Raising a lower bound a few operators at a time: 6 electrons in 5 orbitals of pyruvic acid

Pyruvic acid (C₃H₄O₃, SMILES CC(=O)C(=O)O, with its heavy atoms numbered from the left). Bond lengths in Å: C1–C2 1.50; C2–O3 1.20. We keep 6 electrons in 5 atom-centred combinations of RHF/6-31G orbitals, and freeze the other 40. They are 1 = sp(C1→C2), 2 = sp(C2→C1), 3 = p(C2), 4 = p(O3), 5 = p′(O3).

Let a_p and b_p remove an up and a down electron from orbital p, and E_pq = a_p†a_q + b_p†b_q. Then H = Σ h_pq E_pq + ½ Σ (pq|rs) (E_pq E_rs − δ_qr E_ps) is defined by these rounded integrals, with h_pq = h_qp and (pq|rs) = (qp|rs) = (rs|pq). Any others are set to zero. That can drop small repulsion integrals. With that and the rounding, this H is only a model of the active space. Energies are in millihartree.
h11 = −2030, h22 = −2654, h33 = −2478, h44 = −3007, h55 = −3013, h12 = −485, h13 = −1, h14 = −2, h15 = −14, h23 = 1, h24 = −2, h25 = 118, h34 = −134, h35 = 2, h45 = 1
(11|11) = 777, (11|22) = 501, (11|33) = 379, (11|44) = 240, (11|55) = 243, (22|22) = 841, (22|33) = 637, (22|44) = 348, (22|55) = 355, (33|33) = 644, (33|44) = 370, (33|55) = 365, (44|44) = 808, (44|55) = 714, (55|55) = 778
(12|12) = 14, (13|13) = 2, (23|23) = 73, (25|25) = 4, (34|34) = 5, (35|35) = 2, (45|45) = 40
(11|12) = 15, (11|15) = −3, (11|25) = 10, (11|34) = −9, (22|12) = 21, (22|15) = 2, (22|23) = 2, (22|25) = 18, (22|34) = −15, (33|15) = 2, (33|25) = 6, (33|34) = −9, (44|12) = −3, (44|15) = −8, (44|34) = −16, (55|12) = −3, (55|15) = −9, (55|34) = −13
(12|25) = 2, (13|23) = 3, (23|24) = −5, (23|35) = 4, (23|45) = −3, (25|34) = −3

E₀ is the lowest energy of this finite-basis H for N↑ = 3 up and N↓ = 3 down electrons. Write u_p = a_p†a_p and d_p = b_p†b_p for the occupations. ⟨H⟩ is linear in the moments, the expectation values of normal-ordered products, which make up the reduced density matrices (RDMs). As H is real, we can take the state to be real, so that a product and its adjoint have the same moment. We also average every state over exchanging up and down, so that ⟨d1⟩ = ⟨u1⟩ and so on. Minimizing ⟨H⟩ over all values of the moments that meet a chosen set of necessary conditions is a semidefinite program, and gives a lower bound (the variational 2-RDM method, or bootstrap).

The N-representability conditions that we impose are:
- Sum rules: ⟨(N↑ − 3)X⟩ = ⟨(N↓ − 3)X⟩ = 0, where X is 1, a_p†a_q or b_p†b_q.
- Box bounds: a product of occupations has a moment between 0 and 1, and any other moment is within ±0.5.
- ⟨A†A⟩ ≥ 0 for each single operator A that is a product of one or two creators or annihilators.
- The square O†O has ⟨O†O⟩ ≥ 0 for every real combination O of the operators in a chosen basis, so that their moment matrix ⟨A†B⟩ is positive semidefinite. It has a block for each way of changing N↑ and N↓, up to exchanging them: a†a (with b†b and 1), a†b, aa, ba, a†a†, a†b†, a and a†. Complete blocks give the P (pair), Q (hole pair) and G (particle–hole) conditions.

This H is small enough to diagonalize, so we do that first. To make a trial state, we take the main kets of the exact lowest state, and optimize and round their amplitudes. This trial state, which we don't normalize, gives an upper bound. In its kets, pq creates the singlet pair a_p†b_q† + a_q†b_p†, and pp creates a_p†b_p†.
ψ = 50|12 34 55⟩ + 45|12 44 55⟩ + 42|22 34 55⟩ + 42|22 44 55⟩ + 40|11 34 55⟩ + 35|11 44 55⟩ + 22|12 33 55⟩ + 20|11 33 55⟩ + 18|22 33 55⟩ + 13|15 22 44⟩ − 11|11 25 44⟩ + 9|15 22 34⟩ − 8|11 25 34⟩ − 3|11 25 33⟩ + 3|14 23 55⟩ + 3|15 22 33⟩ + 2|11 22 44⟩ − 2|33 44 55⟩
Its energy is U ≈ −10773.278, and its correlation energy, counted from the determinant of its most occupied natural orbitals, is 50. The orbitals hold 0.99, 1.06, 0.77, 1.23 and 1.95 electrons. By the gap we mean U minus the lower bound, and by a gain or loss a rise or fall of the lower bound. We also solve with complete blocks beforehand, and use that bound and E₀ to judge our progress and decide when to stop.

We start from 101 operators, and add 7 by a quick search that, after each solve, takes the candidate with the highest estimated gain per operator. That gives this basis:
Block a†a: all but a1†a5, a2†a5, a3†a5, a5†a3, u5, b1†b5, b2†b5, b3†b5, b5†b1, b5†b2, b5†b3 and d5
Block a†b: all but a1†b5, a2†b5, a3†b5, a4†b5, a5†b1, a5†b2, a5†b3, a5†b4 and a5†b5
Block aa: all but a5a1, a5a2, a5a3 and a5a4
Block ba: all but b5a1, b5a2, b5a3, b5a4, b1a5, b2a5, b3a5, b4a5 and b5a5
Block a†a†: all but a1†a5†, a3†a5† and a4†a5†
Block a†b†: all but a1†b5†, a2†b5†, a3†b5†, a4†b5†, a5†b1†, a5†b2†, a5†b3†, a5†b4† and a5†b5†
Block a: all but a5
Block a†: all but a5†
The bound is then −10817.4.

At each step we look for single operators or small groups that would rule out the current minimizer, and shortlist them, mainly by cheap estimates that use ψ. We try each candidate by solving again, and keep the one that raises the bound most per operator. Those that we show or work through are picked afterwards: the winner, and a sample that favours large gains and violations. Choices are made before rounding, and ties or very near ties are broken arbitrarily. Gains, losses and computed bounds follow from the rounded gaps, so a very small gain or loss shows as zero. Moments, matrix entries, weights and other diagnostics are each rounded from unrounded values, so they can disagree in the last digits, or show as zero when small. Numbers are computed in floating point unless they are called proved. Proved bounds are rounded outwards, and the windows between them come from the printed numbers, as do percentages. By the minimizer we mean the optimal moments, taken near their analytic centre if they aren't unique.

In tables, O combines the new operators, and perhaps some already in the basis, so that its square has a negative average at the minimizer.

Steps 1 and 2, showing only what we keep:
step | gap | add | O | ⟨O†O⟩ | in ψ | gain
1 | 44.1 | a5†a3 | a5†a3 + 0.8 b2†b3 | −0.66 | 0.12 | 14.9
2 | 29.24 | b2†b5 | a5†a2 + 0.7 b2†b5 | −0.44 | 0.26 | 9.64

The dual solution is a certificate: it writes ⟨H⟩ as the bound plus nonnegative terms, such as weighted squares. A term's slack is its value in ψ, so the slacks add up to the gap and show where the bound, or ψ, falls short. In a tight certificate, an operator's square can therefore have a large weight only if the operator nearly annihilates ψ. A certificate's split into squares isn't unique, so squares that we quote in different places can come from different splits.

Step 3. The gap is 19.60. We try 28 candidates, and show 11.
Slack in each block or other part of the certificate, leaving out any that rounds to zero: box bounds 8.1, a†a 9.4, a†b 0.7, ba 0.4, a†a† 0.1, a†b† 0.9.
(a) The minimizer has ⟨a2†b5†b2a5⟩ = −0.5 (0.01 in ψ; coefficient 8 in ⟨H⟩, counting every term with this moment), ⟨u2⟩ = 0.53 and ⟨u2u5⟩ = 0.50. For O = a5†a2 + b5†b2,
⟨O†O⟩ = 2[⟨u2⟩ − ⟨u2u5⟩] + 2⟨a2†b5†b2a5⟩ = 0.06 − 1.00 = −0.94, against 0.066 in ψ.
Adding b5†b2 would constrain ⟨a2†b5†b2a5⟩, whose box-bound term has slack 4.1. It gains 4.88.
(b) The minimizer has ⟨u5⟩ = 0.96, ⟨u2d2⟩ = 0.24 and ⟨u5d5⟩ = 0.93. For O = a5†b5 − 0.8 a2†b2,
⟨O†O⟩ = [⟨u5⟩ − ⟨u5d5⟩] + 0.64[⟨u2⟩ − ⟨u2d2⟩] + 1.6⟨a2†b5†b2a5⟩ = 0.03 + 0.19 − 0.80 = −0.58, against 0.22 in ψ.
Adding a5†b5 would constrain ⟨a2†b5†b2a5⟩ and ⟨a3†b5†b3a5⟩, whose box-bound terms have slack 4.1 + 2.0 = 6.1. It gains 5.99.
Gains from other candidates: a3†a5, b3†b5 and b5†b3 → 6.79; b1†b5 → 1.44; a5†b1 → 0.79; a5†b4 → 1.50; b5a5 → 1.92; a2†b5† and a5†b2† → 5.08; a3†b5† → 0.57; a4†b5† → 1.19; a5†b5† → 4.25.
We keep a5†b5, which flips the spin in p′(O3).

If a square averages to −v at the minimizer, forcing it up to zero should raise the bound by about kv²/2, where k is its stiffness. A new operator often gains more than that, since it allows other squares too. One extra solve gives the stiffness of every square: 1/k = gᵀ(∇²Φ)⁻¹g, where g is the gradient of that average with respect to the independent moments, and Φ = −μ Σ log det is the interior-point solver's barrier, summed over the blocks and scalar inequalities, at the central path's point with μ = gap/200. These estimates can be a poor guide, so we leave them out at steps where box bounds account for much of the gap.

Step 4. The gap is 13.61. We try 28 candidates, and show 10.
Slack by part: box bounds 2.0, a†a 9.3, a†b 0.9, ba 0.4, a†a† 0.1, a†b† 0.9.
Terms with most slack, taking at most one from each block: the square of d2 + 0.75 d1 + 0.36 u2 − 1.47 + … with weight 1013 has 2.6; 4.0(0.5 + ⟨a3†b3†b5a5⟩) has 2.0.
(a) The minimizer has ⟨a3†b3†b5a5⟩ = −0.5 (0.00 in ψ; coefficient 4 in ⟨H⟩), ⟨u3⟩ = 0.39, ⟨u5⟩ = 0.96 and ⟨u3u5⟩ = 0.37. For O = a5†a3 + 0.6 b3†b5,
⟨O†O⟩ = [⟨u3⟩ − ⟨u3u5⟩] + 0.36[⟨u5⟩ − ⟨u3u5⟩] + 1.2⟨a3†b3†b5a5⟩ = 0.02 + 0.21 − 0.60 = −0.37, against 0.22 in ψ.
Adding b3†b5 would give the enlarged matrix the lowest eigenvalue −0.37, whose eigenvector's square has stiffness 320, which suggests a gain of 22, except that a gain can't exceed the gap. It gains 4.61.
(b) The minimizer has ⟨d3a1†a5⟩ = 0.052 (0.033 in ψ; coefficient 8 in ⟨H⟩) and ⟨a2†a5⟩ = −0.114 (−0.101 in ψ; coefficient 472 in ⟨H⟩). For A = a3†b2†, B = a3†b5† and C = a3†b1†,
⟨A†A⟩ = 1 − ⟨u2⟩ − ⟨u3⟩ + ⟨u2d3⟩ = 0.269
⟨A†B⟩ = −⟨a2†a5⟩ + ⟨d3a2†a5⟩ = 0.085, ⟨B†B⟩ = 1 − ⟨u3⟩ − ⟨u5⟩ + ⟨u3d5⟩ = 0.033
⟨A†C⟩ = −⟨a1†a2⟩ + ⟨d3a1†a2⟩ = −0.290, ⟨B†C⟩ = −⟨a1†a5⟩ + ⟨d3a1†a5⟩ = −0.062, ⟨C†C⟩ = 1 − ⟨u1⟩ − ⟨u3⟩ + ⟨u1d3⟩ = 0.319
So O = A − 0.9B + 0.7C has ⟨O†O⟩ = −0.029, against 0.0064 in ψ.
Adding a3†b5† would give eigenvalue −0.019 and stiffness 2800, so we expect 0.51. It gains 0.54.
Gains from other candidates: a3†a5 and b5†b3 → 4.62; a1†b5 → 0.82; a3†b5, a4†b5 and a5†b3 → 5.08; a3†b5 and a5†b3 → 4.96; b5a5 → 1.92; a2†b5† → 1.02; a4†b5† → 1.14; a5†b5† → 4.26.
We keep b3†b5, which moves an electron from p′(O3) to p(C2). The operator b3†b5 + 1.3 b4†b5 puts an electron into the bonding combination of p(C2) and p(O3), φ3 + 1.3φ4 (where φ_p is orbital p), which already holds 0.96 down electrons. So its square averages to only 0.10 in ψ, against 0.60 for b3†b5 alone. The new certificate has b3†b5 in the square of b3†b2 − 0.85 b3†b1 + 0.59 b4†b2 + 0.25 b3†b5 + …, with weight 109.

Step 5. The gap is 9.00. We try 29 candidates, and show 8.
Terms with most slack: the square of d2 + 0.7 d1 + 0.41 d3 − 1.41 + … with weight 1071 has 2.1; the square of a2†b3† + a3†b2† − 0.94 a1†b4† − 0.94 a4†b1† + … with weight 13 has 0.42.
The off-diagonal moments that lower the minimizer's energy most, relative to ψ, are ⟨a2†a5⟩ = −0.111 (−0.101 in ψ; coefficient 472 in ⟨H⟩), ⟨a4†b4†b5a5⟩ = −0.024 (0.000 in ψ; coefficient 80 in ⟨H⟩) and ⟨a2†b2†b3a3⟩ = −0.010 (−0.003 in ψ; coefficient 146 in ⟨H⟩).
The minimizer has ⟨d4a2†a5⟩ = −0.084 (−0.066 in ψ; coefficient 0 in ⟨H⟩) and ⟨a2†b4†b3a5⟩ = −0.069 (−0.056 in ψ; coefficient −12 in ⟨H⟩). For A = a5†b4, B = a1†b4, C = a2†b4 and D = a2†b3,
⟨A†A⟩ = ⟨u4⟩ − ⟨u4d5⟩ = 0.030
⟨A†B⟩ = −⟨d4a1†a5⟩ = −0.0704, ⟨B†B⟩ = ⟨u4⟩ − ⟨u1d4⟩ = 0.320
⟨A†C⟩ = −⟨d4a2†a5⟩ = 0.0842, ⟨B†C⟩ = −⟨d4a1†a2⟩ = −0.290, ⟨C†C⟩ = ⟨u4⟩ − ⟨u2d4⟩ = 0.276
⟨A†D⟩ = −⟨a2†b4†b3a5⟩ = 0.069, ⟨B†D⟩ = −⟨a1†b3†b4a2⟩ = −0.230, ⟨C†D⟩ = ⟨a3†a4⟩ − ⟨d2a3†a4⟩ = 0.209, ⟨D†D⟩ = ⟨u3⟩ − ⟨u2d3⟩ = 0.20
So O = A − 0.7B − 0.7C − 0.3D has ⟨O†O⟩ = −0.014, against 0.0054 in ψ.
Adding a5†b4 would give eigenvalue −0.011 and stiffness 4600, so we expect 0.28. It gains 0.51.
Other candidates:
add | lowest eigenvector of the enlarged matrix | eigenvalue −v | eigenvector's square in ψ | k | kv²/2 | gain
a1†a5 | 0.4 u1 + 0.4 b2†b1 + 0.4 u2 − 0.2 a1†a5 + … | −0.0076 | 0.0024 | 15000 | 0.43 | 1.41
b1†b5 | 0.5 b1†b5 + 0.5 b2†b5 − 0.4 a5†a2 − 0.2 a4†a3 + … | −0.036 | 0.0035 | 21 | 0.01 | 1.10
a1†b5 | 0.6 a5†b5 + 0.4 a2†b1 + 0.4 a1†b2 + 0.3 a1†b5 + … | −0.037 | 0.0025 | 450 | 0.31 | 0.56
a5†b2 | 0.6 a5†b2 − 0.5 a2†b2 − 0.3 a1†b2 − 0.2 a4†b3 + … | −0.014 | 0.0022 | 6700 | 0.66 | 0.72
b5a1 | 0.7 b1a1 − 0.5 b2a1 − 0.3 b3a3 − 0.2 b5a1 + … | −0.0049 | 0.0016 | 59000 | 0.71 | 0.92
b5a1, b1a5 | 0.8 b1a1 − 0.3 b2a2 − 0.3 b3a3 − 0.2 b2a1 + … | −0.0091 | 0.0027 | 13000 | 0.54 | 0.92
a5†b2† | 0.7 a5†b2† − 0.4 a1†b1† − 0.4 a2†b1† + 0.4 a1†b2† + … | −0.018 | 0.0003 | 2600 | 0.42 | 0.43
We keep a1†a5, which moves an electron from p′(O3) to sp(C1→C2).

Step 6. The gap is 7.59. We try 28 candidates, and show 7.
(a) The minimizer has ⟨a4†b4†b5a5⟩ = −0.022 (0.000 in ψ; coefficient 80 in ⟨H⟩) and ⟨u5d5⟩ = 0.941 (0.954 in ψ). For A = a5†b5†, B = a4†b4† and C = a3†b4†,
⟨A†A⟩ = 1 − 2⟨u5⟩ + ⟨u5d5⟩ = 0
⟨A†B⟩ = ⟨a4†b4†b5a5⟩ = −0.022, ⟨B†B⟩ = 1 − 2⟨u4⟩ + ⟨u4d4⟩ = 0.064
⟨A†C⟩ = ⟨a3†b4†b5a5⟩ = 0.017, ⟨B†C⟩ = −⟨a3†a4⟩ + ⟨d4a3†a4⟩ = −0.141, ⟨C†C⟩ = 1 − ⟨u3⟩ − ⟨u4⟩ + ⟨u3d4⟩ = 0.32
So O = A + 0.9B + 0.3C has ⟨O†O⟩ = −0.025, against 0.0042 in ψ.
Adding a5†b5† would give eigenvalue −0.018 and stiffness 140, so we expect 0.02. It gains 0.69.
(b) The minimizer has ⟨a1†b5†b4a3⟩ = 0.004 (0.000 in ψ; coefficient 0 in ⟨H⟩) and ⟨u3d5⟩ = 0.3830 (0.3809 in ψ). For A = a5†b3, B = a4†b2, C = a4†b1 and D = a2†b3,
⟨A†A⟩ = ⟨u3⟩ − ⟨u3d5⟩ = 0.0040
⟨A†B⟩ = −⟨a2†b5†b4a3⟩ = 0.0012, ⟨B†B⟩ = ⟨u2⟩ − ⟨u2d4⟩ = 0.187
⟨A†C⟩ = −⟨a1†b5†b4a3⟩ = −0.0036, ⟨B†C⟩ = ⟨a1†a2⟩ − ⟨d4a1†a2⟩ = 0.1867, ⟨C†C⟩ = ⟨u1⟩ − ⟨u1d4⟩ = 0.197
⟨A†D⟩ = −⟨d3a2†a5⟩ = 0.0306, ⟨B†D⟩ = −⟨a2†b2†b4a3⟩ = −0.012, ⟨C†D⟩ = −⟨a1†b2†b4a3⟩ = −0.006, ⟨D†D⟩ = ⟨u3⟩ − ⟨u2d3⟩ = 0.197
So O = A − 0.4B + 0.35C − 0.2D has ⟨O†O⟩ = −0.0031, against 0.0031 in ψ.
Adding a5†b3 would give eigenvalue −0.0033 and stiffness 61000, so we expect 0.33. It gains 0.58.
Gains from other candidates: b5†b1 → 0.11; a3†b5 → 0.05; b5a1 → 0.15; a3†a5† → 0.56; a5†b1† → 0.16.
We keep a5†b5†, which puts a pair into p′(O3). Since a5†b5† puts an electron into the nearly full p′(O3), it nearly annihilates ψ, and its square averages to only 0.0002 there. The new certificate has a5†b5† in the square of a5†b5† + 0.23 a4†b4† + 0.04 a3†b4† + 0.04 a4†b3† + …, with weight 165, and its cross terms with a5†b5† supply 75 of the coefficient 80 of ⟨a4†b4†b5a5⟩ in ⟨H⟩.

Step 7. The gap is 6.90. We try 30 candidates, and show 12.
(a) The minimizer has ⟨u3u5⟩ = 0.376 (0.381 in ψ) and ⟨a2†a4†a5a3⟩ = 0.060 (0.055 in ψ; coefficient 0 in ⟨H⟩). For A = a3†a5† and B = a2†a4†,
⟨A†A⟩ = 1 − ⟨u3⟩ − ⟨u5⟩ + ⟨u3u5⟩ = 0.0188
⟨A†B⟩ = ⟨a2†a4†a5a3⟩ = 0.0602, ⟨B†B⟩ = 1 − ⟨u2⟩ − ⟨u4⟩ + ⟨u2u4⟩ = 0.180
So O = A − 0.3B has ⟨O†O⟩ = −0.0011, against 0.00050 in ψ.
Adding a3†a5† would give eigenvalue −0.0022 and stiffness 140000, so we expect 0.34. It gains 0.79.
(b) The minimizer has ⟨a1†b2†b1a5⟩ = 0.067 (0.058 in ψ; coefficient 0 in ⟨H⟩) and ⟨u1a2†a5⟩ = −0.107 (−0.101 in ψ; coefficient 40 in ⟨H⟩). For A = a5†a1, B = b5†b1, C = a2†a1 and D = b2†b1,
⟨A†A⟩ = ⟨u1⟩ − ⟨u1u5⟩ = 0.02655
⟨A†B⟩ = ⟨a1†b5†b1a5⟩ = 0.01356, ⟨B†B⟩ = ⟨u1⟩ − ⟨u1u5⟩ = 0.02655
⟨A†C⟩ = −⟨u1a2†a5⟩ = 0.1074, ⟨B†C⟩ = ⟨a1†b2†b1a5⟩ = 0.0675, ⟨C†C⟩ = ⟨u1⟩ − ⟨u1u2⟩ = 0.470
⟨A†D⟩ = ⟨a1†b2†b1a5⟩ = 0.0675, ⟨B†D⟩ = −⟨u1a2†a5⟩ = 0.1074, ⟨C†D⟩ = ⟨a1†b2†b1a2⟩ = 0.2823, ⟨D†D⟩ = ⟨u1⟩ − ⟨u1u2⟩ = 0.470
So O = A + B − 0.23C − 0.23D has ⟨O†O⟩ = −0.0011, against 0.0048 in ψ.
Adding b5†b1 would give eigenvalue −0.0051 and stiffness 800, so we expect 0.01. It gains 0.36.
(c) The minimizer has ⟨d5a3†a4⟩ = 0.432 (0.440 in ψ; coefficient −52 in ⟨H⟩) and ⟨u4⟩ = 0.618 (0.613 in ψ). For A = a4†b5† and B = a3†b5†,
⟨A†A⟩ = 1 − ⟨u4⟩ − ⟨u5⟩ + ⟨u4d5⟩ = 0.0031
⟨A†B⟩ = −⟨a3†a4⟩ + ⟨d5a3†a4⟩ = −0.0135, ⟨B†B⟩ = 1 − ⟨u3⟩ − ⟨u5⟩ + ⟨u3d5⟩ = 0.025
So O = A + 0.5B has ⟨O†O⟩ = −0.0042, against 0.00064 in ψ.
Adding a3†b5† and a4†b5† would give eigenvalue −0.0067 and stiffness 30000, so we expect 0.67. They gain 1.14, and separately they gain 0.00 and 0.58.
Gains from other candidates: b1†b5 → 0.22; a3†b5 → 0.04; a5†b2 → 0.19; a5†b3 → 0.38; b5a2, b2a5 and b5a5 → 0.15; b2a5 → 0.05; a4†a5† → 0.74; a3†b5†, a4†b5† and a5†b4† → 1.24; a5†b3† and a5†b4† → 1.14.
We keep a3†a5†, which puts a pair into p(C2) and p′(O3). To see why a3†a5† and a2†a3† go together, note that a3†a5†|15 22 44⟩ = −a2†a3†|12 44 55⟩. These kets have amplitudes 13 and 45 in ψ, so they cancel in a3†a5† + 0.29 a2†a3†. Its square averages to 0.0019 in ψ, against 0.017 for a3†a5† alone. The new certificate has a3†a5† in the square of a3†a5† + 0.23 a2†a3† − 0.21 a2†a4† + 0.16 a1†a3† + …, with weight 557, and its cross terms with a3†a5† supply 252 of the coefficient 472 of ⟨a2†a5⟩ in ⟨H⟩.

Step 8. The gap is 6.11. We try 30 candidates, and show 8.
(a) The minimizer has ⟨a1†b5†b2a5⟩ = −0.007 (−0.011 in ψ; coefficient 0 in ⟨H⟩) and ⟨u2a1†a5⟩ = 0.108 (0.104 in ψ; coefficient 0 in ⟨H⟩). For A = b5†b2, B = a5†a1, C = u2 and D = b1†b2,
⟨A†A⟩ = ⟨u2⟩ − ⟨u2u5⟩ = 0.0267
⟨A†B⟩ = ⟨a1†b5†b2a5⟩ = −0.00726, ⟨B†B⟩ = ⟨u1⟩ − ⟨u1u5⟩ = 0.0266
⟨A†C⟩ = ⟨d2a2†a5⟩ = −0.0665, ⟨B†C⟩ = ⟨u2a1†a5⟩ = 0.1085, ⟨C†C⟩ = ⟨u2⟩ = 0.530
⟨A†D⟩ = −⟨u2a1†a5⟩ = −0.1085, ⟨B†D⟩ = ⟨a1†b1†b5a2⟩ = 0.0439, ⟨C†D⟩ = ⟨d2a1†a2⟩ = 0.254, ⟨D†D⟩ = ⟨u2⟩ − ⟨u1u2⟩ = 0.505
So O = A − 0.9B + 0.2C + 0.2D has ⟨O†O⟩ = −0.0018, against 0.0046 in ψ.
Adding b5†b2 would give eigenvalue −0.0068 and stiffness 1200, so we expect 0.03. It gains 0.32.
(b) The minimizer has ⟨u5a3†a4⟩ = 0.433 (0.440 in ψ; coefficient −52 in ⟨H⟩) and ⟨u3u5⟩ = 0.375 (0.381 in ψ). For A = a3†a5†, B = a4†a5† and C = a2†a3†,
⟨A†A⟩ = 1 − ⟨u3⟩ − ⟨u5⟩ + ⟨u3u5⟩ = 0.0188
⟨A†B⟩ = −⟨a3†a4⟩ + ⟨u5a3†a4⟩ = −0.0122, ⟨B†B⟩ = 1 − ⟨u4⟩ − ⟨u5⟩ + ⟨u4u5⟩ = 0.0055
⟨A†C⟩ = ⟨a2†a5⟩ − ⟨u3a2†a5⟩ = −0.071, ⟨B†C⟩ = ⟨a2†a3†a5a4⟩ = 0.031, ⟨C†C⟩ = 1 − ⟨u2⟩ − ⟨u3⟩ + ⟨u2u3⟩ = 0.29
So O = A + 0.9B + 0.1C has ⟨O†O⟩ = −0.0044, against 0.00019 in ψ.
Adding a4†a5† would give eigenvalue −0.0038 and stiffness 170000, so we expect 1.2. It gains 1.40.
Gains from other candidates: a3†a5 → 0.18; a1†b5 → 0.30; a5†b2 → 0.23; a5†b3 → 0.13; b5a2, b2a5 and b5a5 → 0.18; a3†b5†, a4†b5† and a5†b4† → 0.96.
We keep a4†a5†, which puts a pair into p(O3) and p′(O3). Note that a4†a5†|15 22 34⟩ = −a2†a4†|12 34 55⟩. These kets have amplitudes 9 and 50 in ψ, so they cancel in a4†a5† + 0.18 a2†a4†. Its square averages to 0.00018 in ψ, against 0.0062 for a4†a5† alone. The new certificate has a4†a5† in the square of a4†a5† + 0.25 a2†a4† + 0.24 a3†a5† − 0.08 a1†a3† + …, with weight 815, and its cross terms with a4†a5† supply −398 of the coefficient −536 of ⟨a3†a4⟩ in ⟨H⟩.

Step 9. The gap is 4.71. We try 30 candidates, and show 9.
Slack by part: a†a 3.01, a†b 0.44, ba 0.08, a†a† 0.67, a†b† 0.51.
Off the diagonal, the energy is lowered most by ⟨a2†a5⟩ = −0.105 (−0.101 in ψ; coefficient 472 in ⟨H⟩), ⟨a2†b3†b2a3⟩ = −0.022 (−0.011 in ψ; coefficient 146 in ⟨H⟩) and ⟨a2†b2†b3a3⟩ = −0.008 (−0.003 in ψ; coefficient 146 in ⟨H⟩).
add | eigenvector | −v | in ψ | k | kv²/2 | gain
a1†b5 | 0.6 a5†b5 + 0.3 a1†b2 + 0.3 a2†b1 + 0.3 a1†b5 + … | −0.011 | 0.0020 | 430 | 0.03 | 0.07
a2†b5 | 0.6 a5†b5 + 0.3 a2†b1 + 0.3 a1†b2 − 0.3 a2†b5 + … | −0.010 | 0.0022 | 420 | 0.02 | 0.06
a3†b5 | 0.6 a4†b2 − 0.5 a4†b1 − 0.5 a3†b1 + 0.06 a3†b5 + … | −0.00064 | 0.0011 | 230000 | 0.05 | 0.05
a5†b2 | 0.7 a5†b2 − 0.4 a4†b3 − 0.4 a3†b3 − 0.3 a4†b4 + … | −0.0052 | 0.0011 | 16000 | 0.22 | 0.23
b1a5 | 0.6 b3a3 − 0.5 b1a1 + 0.4 b1a2 + 0.1 b1a5 + … | −0.00067 | 0.00082 | 100000 | 0.02 | 0.02
a1†a5† | 0.6 a2†a5† − 0.6 a1†a5† + 0.5 a1†a2† + … | −0.0014 | 0.00012 | 210000 | 0.21 | 0.18
a2†b5† | 0.7 a5†b5† − 0.6 a2†b5† − 0.2 a2†b2† + 0.2 a1†b1† + … | −0.0015 | 0.00016 | 60000 | 0.07 | 0.15
a4†b5† | 0.9 a4†b5† − 0.4 a4†b2† + 0.2 a2†b4† − 0.1 a4†b1† + … | −0.0034 | 0.0013 | 31000 | 0.18 | 0.66
a5†b4† | 0.9 a5†b4† − 0.4 a2†b4† + 0.2 a4†b2† − 0.1 a1†b4† + … | −0.0034 | 0.0013 | 31000 | 0.18 | 0.66
We keep a4†b5†, which puts a pair into p(O3) and p′(O3). Note that a4†b5†|15 22 34⟩ = a4†b2†|12 34 55⟩. These kets have amplitudes 9 and 50 in ψ, so they cancel in a4†b5† − 0.18 a4†b2†. Its square averages to 0.00018 in ψ, against 0.0062 for a4†b5† alone. The new certificate has a4†b5† in the square of a4†b5† − 0.23 a4†b2† − 0.05 a3†b2† + 0.03 a2†b4† + …, with weight 519, and its cross terms with a4†b5† supply 235 of the coefficient 472 of ⟨a2†a5⟩ in ⟨H⟩.

Step 10. The gap is 4.05. We try 30 candidates.
Terms with most slack: the square of b3†b2 − 0.89 b1†b4 + 0.86 a3†a2 − 0.75 a1†a4 + … with weight 36 has 0.7; the square of a3†a4† − 0.13 a1†a2† + 0.11 a3†a5† − 0.06 a4†a5† + … with weight 1002 has 0.30.
As a check, we then solve for each operator not yet in block a†a, with these gains: a2†a5 → 0.16; a3†a5 → 0.10; u5 → 0.00; b1†b5 → 0.21; b5†b1 → 0.20; b5†b2 → 0.27; b5†b3 → 0.02; d5 → 0.00.
And for each not yet in block a†b: a1†b5 → 0.14; a2†b5 → 0.12; a3†b5 → 0.00; a4†b5 → 0.00; a5†b1 → 0.12; a5†b2 → 0.28; a5†b3 → 0.00; a5†b4 → 0.01.
And for each not yet in block ba: b5a1 → 0.01; b5a2 → 0.03; b5a3 → 0.00; b5a4 → 0.00; b1a5 → 0.01; b2a5 → 0.03; b3a5 → 0.00; b4a5 → 0.00; b5a5 → 0.00.
And for each not yet in block a†a†: a1†a5† → 0.07.
And for each not yet in block a†b†: a1†b5† → 0.06; a2†b5† → 0.26; a3†b5† → 0.25; a5†b1† → 0.06; a5†b2† → 0.26; a5†b3† → 0.15; a5†b4† → 0.11.
The best of these is also the best of our candidates. We keep a5†b2, which moves an electron from sp(C2→C1) to p′(O3) and flips its spin. Since a5†b2 puts an electron into the nearly full p′(O3), it nearly annihilates ψ, and its square averages to only 0.013 there. The new certificate has a5†b2 in the square of a2†b2 + 0.98 a4†b3 − 0.85 a5†b2 + 0.19 a3†b3 + …, with weight 44, and its cross terms with a5†b2 supply 15 of the coefficient 16 of ⟨a2†b3†b5a3⟩ in ⟨H⟩.

Step 11. The gap is 3.77. We try 31 candidates, and show 12.
(a) The minimizer has ⟨d5a3†a4⟩ = 0.4375 (0.4397 in ψ; coefficient −52 in ⟨H⟩). For A = a3†b5†, B = a4†b5† and C = a3†b2†,
⟨A†A⟩ = 1 − ⟨u3⟩ − ⟨u5⟩ + ⟨u3d5⟩ = 0.0192
⟨A†B⟩ = −⟨a3†a4⟩ + ⟨d5a3†a4⟩ = −0.0111, ⟨B†B⟩ = 1 − ⟨u4⟩ − ⟨u5⟩ + ⟨u4d5⟩ = 0.0057
⟨A†C⟩ = −⟨a2†a5⟩ + ⟨d3a2†a5⟩ = 0.0705, ⟨B†C⟩ = ⟨a2†b3†b4a5⟩ = −0.033, ⟨C†C⟩ = 1 − ⟨u2⟩ − ⟨u3⟩ + ⟨u2d3⟩ = 0.28
So O = A + 0.9B − 0.14C has ⟨O†O⟩ = −0.0021, against 0.00019 in ψ.
Adding a3†b5† would give eigenvalue −0.0015 and stiffness 72000, so we expect 0.08. It gains 0.13.
(b) The minimizer has ⟨u5d5⟩ = 0.950 (0.954 in ψ) and ⟨a2†a5⟩ = −0.1035 (−0.1008 in ψ; coefficient 472 in ⟨H⟩). For A = a5†b5†, B = a5†b2† and C = a1†b2†,
⟨A†A⟩ = 1 − 2⟨u5⟩ + ⟨u5d5⟩ = 0.0004
⟨A†B⟩ = −⟨a2†a5⟩ + ⟨d5a2†a5⟩ = 0.0027, ⟨B†B⟩ = 1 − ⟨u2⟩ − ⟨u5⟩ + ⟨u2d5⟩ = 0.0103
⟨A†C⟩ = ⟨a1†b2†b5a5⟩ = −0.005, ⟨B†C⟩ = −⟨a1†a5⟩ + ⟨d2a1†a5⟩ = −0.050, ⟨C†C⟩ = 1 − ⟨u1⟩ − ⟨u2⟩ + ⟨u1d2⟩ = 0.28
So O = A − 0.8B − 0.1C has ⟨O†O⟩ = −0.0015, against 0.00039 in ψ.
Adding a5†b2† would give eigenvalue −0.0021 and stiffness 24000, so we expect 0.05. It gains 0.14.
(c) The minimizer has ⟨u1u5⟩ = 0.4696 (0.4717 in ψ). For A = a2†a5† and B = a1†a5†,
⟨A†A⟩ = 1 − ⟨u2⟩ − ⟨u5⟩ + ⟨u2u5⟩ = 0.0004
⟨A†B⟩ = −⟨a1†a2⟩ + ⟨u5a1†a2⟩ = 0.0012, ⟨B†B⟩ = 1 − ⟨u1⟩ − ⟨u5⟩ + ⟨u1u5⟩ = 0.0005
So O = A − 0.9B has ⟨O†O⟩ = −0.0014, against 0 in ψ.
Adding a1†a5† would give eigenvalue −0.0010 and stiffness 79000, so we expect 0.04. It gains 0.06.
Gains from other candidates: b1†b5 → 0.13; b5†b2 → 0.17; a1†b5 → 0.18; a2†b5 → 0.14; a5†b1 → 0.03; b5a2 and b2a5 → 0.06; a1†b5†, a5†b1† and a5†b2† → 0.42; a1†b5† and a5†b2† → 0.39; a2†b5† and a5†b1† → 0.39.
We keep a1†b5† and a5†b2†. The new certificate has a1†b5† in the square of a1†b1† + 0.74 a2†b1† + 0.38 a1†b5† + 0.05 a1†b2† + …, with weight 306, and its cross terms with a1†b5† supply 12 of the coefficient 40 of ⟨d1a2†a5⟩ in ⟨H⟩.

Step 12. The gap is 3.38. We try 28 candidates, and show 11.
(a) The minimizer has ⟨u1u5⟩ = 0.4698 (0.4717 in ψ). For A = a2†a5† and B = a1†a5†,
⟨A†A⟩ = 1 − ⟨u2⟩ − ⟨u5⟩ + ⟨u2u5⟩ = 0.0003
⟨A†B⟩ = −⟨a1†a2⟩ + ⟨u5a1†a2⟩ = 0.0012, ⟨B†B⟩ = 1 − ⟨u1⟩ − ⟨u5⟩ + ⟨u1u5⟩ = 0.0006
So O = A − 0.9B has ⟨O†O⟩ = −0.0014, against 0 in ψ.
Adding a1†a5† would give eigenvalue −0.0011 and stiffness 90000, so we expect 0.05. It gains 0.09.
(b) The minimizer has ⟨d5a3†a4⟩ = 0.4376 (0.4397 in ψ; coefficient −52 in ⟨H⟩). For A = a3†b5†, B = a4†b5† and C = a3†b2†,
⟨A†A⟩ = 1 − ⟨u3⟩ − ⟨u5⟩ + ⟨u3d5⟩ = 0.0183
⟨A†B⟩ = −⟨a3†a4⟩ + ⟨d5a3†a4⟩ = −0.0112, ⟨B†B⟩ = 1 − ⟨u4⟩ − ⟨u5⟩ + ⟨u4d5⟩ = 0.0059
⟨A†C⟩ = −⟨a2†a5⟩ + ⟨d3a2†a5⟩ = 0.0704, ⟨B†C⟩ = ⟨a2†b3†b4a5⟩ = −0.0338, ⟨C†C⟩ = 1 − ⟨u2⟩ − ⟨u3⟩ + ⟨u2d3⟩ = 0.276
So O = A + 0.8B − 0.2C has ⟨O†O⟩ = −0.0021, against 0.0012 in ψ.
Adding a3†b5† would give eigenvalue −0.0019 and stiffness 53000, so we expect 0.10. It gains 0.20.
Gains from other candidates: b1†b5 → 0.14; a1†b5 → 0.09; a2†b5 → 0.06; b5a1 → 0.00; b5a2 and b1a5 → 0.05; b5a2 and b2a5 → 0.06; b1a5 → 0.00; b2a5 → 0.04; a5†b1† → 0.03.
We keep a3†b5†, which puts a pair into p(C2) and p′(O3). The operator a3†b5† + 1.3 a4†b5† puts an electron into the bonding combination of p(C2) and p(O3), φ3 + 1.3φ4, which already holds 0.96 up electrons. So its square averages to only 0.0019 in ψ, against 0.017 for a3†b5† alone. The new certificate has a3†b5† in the square of a3†b5† + 0.66 a4†b5† − 0.36 a3†b2† − 0.24 a3†b1† + …, with weight 120, and its cross terms with a3†b5† supply −158 of the coefficient −536 of ⟨a3†a4⟩ in ⟨H⟩.

With 13 operators added, the bound is −10776.46 and the gap is 3.18. We stop here, because little is left to gain in this way.

To judge what completing one block would gain, we can add up kv²/2 over the negative eigenvectors that it would have at the last minimizer:
block | lowest eigenvalue | Σ kv²/2 | gain
a†a | −0.0012 | 0.04 | 0.17
a†b | −0.0023 | 0.05 | 0.20
aa | 0.0014 | 0 | 0.00
ba | −0.0018 | 0.12 | 0.15
a†a† | −0.00087 | 0.03 | 0.04
a†b† | −0.0016 | 0.02 | 0.04
Completing every block, which gives all of P, Q and G, would leave a gap of 2.703. Adding the T1 and T2 conditions as well, ⟨O†O + OO†⟩ ≥ 0 for every cubic O, would leave 0.615.

The sum-of-squares certificate for the conditions that we chose, rounded to rational numbers and verified in exact arithmetic, proves E₀ ≥ −10776.46. These are some of its main squares:
weight | operator | slack
354 | a1†b1† + 0.78 a2†b1† + 0.3 a1†b5† + 0.12 a2†b2† + … | 0.14
332 | b2†b1 + 0.69 d1 − 0.65 d2 − 0.42 u2 + … | 0.22
321 | u1 + 0.63 d2 − 0.55 a1†a2 − 1.24 + … | 0.31
183 | a2†b1 + 0.78 a1†b1 + 0.32 a4†b4 − 0.27 a1†b2 + … | 0.16
75 | a4†a3 + 0.82 u2 − 0.77 a5†a2 − 0.85 + … | 0.09
54 | b3†b2 − 0.73 b3†b1 − 0.67 a1†a4 − 0.61 b1†b4 + … | 0.51

With the trial state, we have proved −10776.46 ≤ E₀ ≤ −10773.27, a window of 3.19, or 6.4% of ψ's correlation energy. Our earlier diagonalization gave E₀ ≈ −10773.89, so the lower bound is off by 2.57 and the upper by 0.62.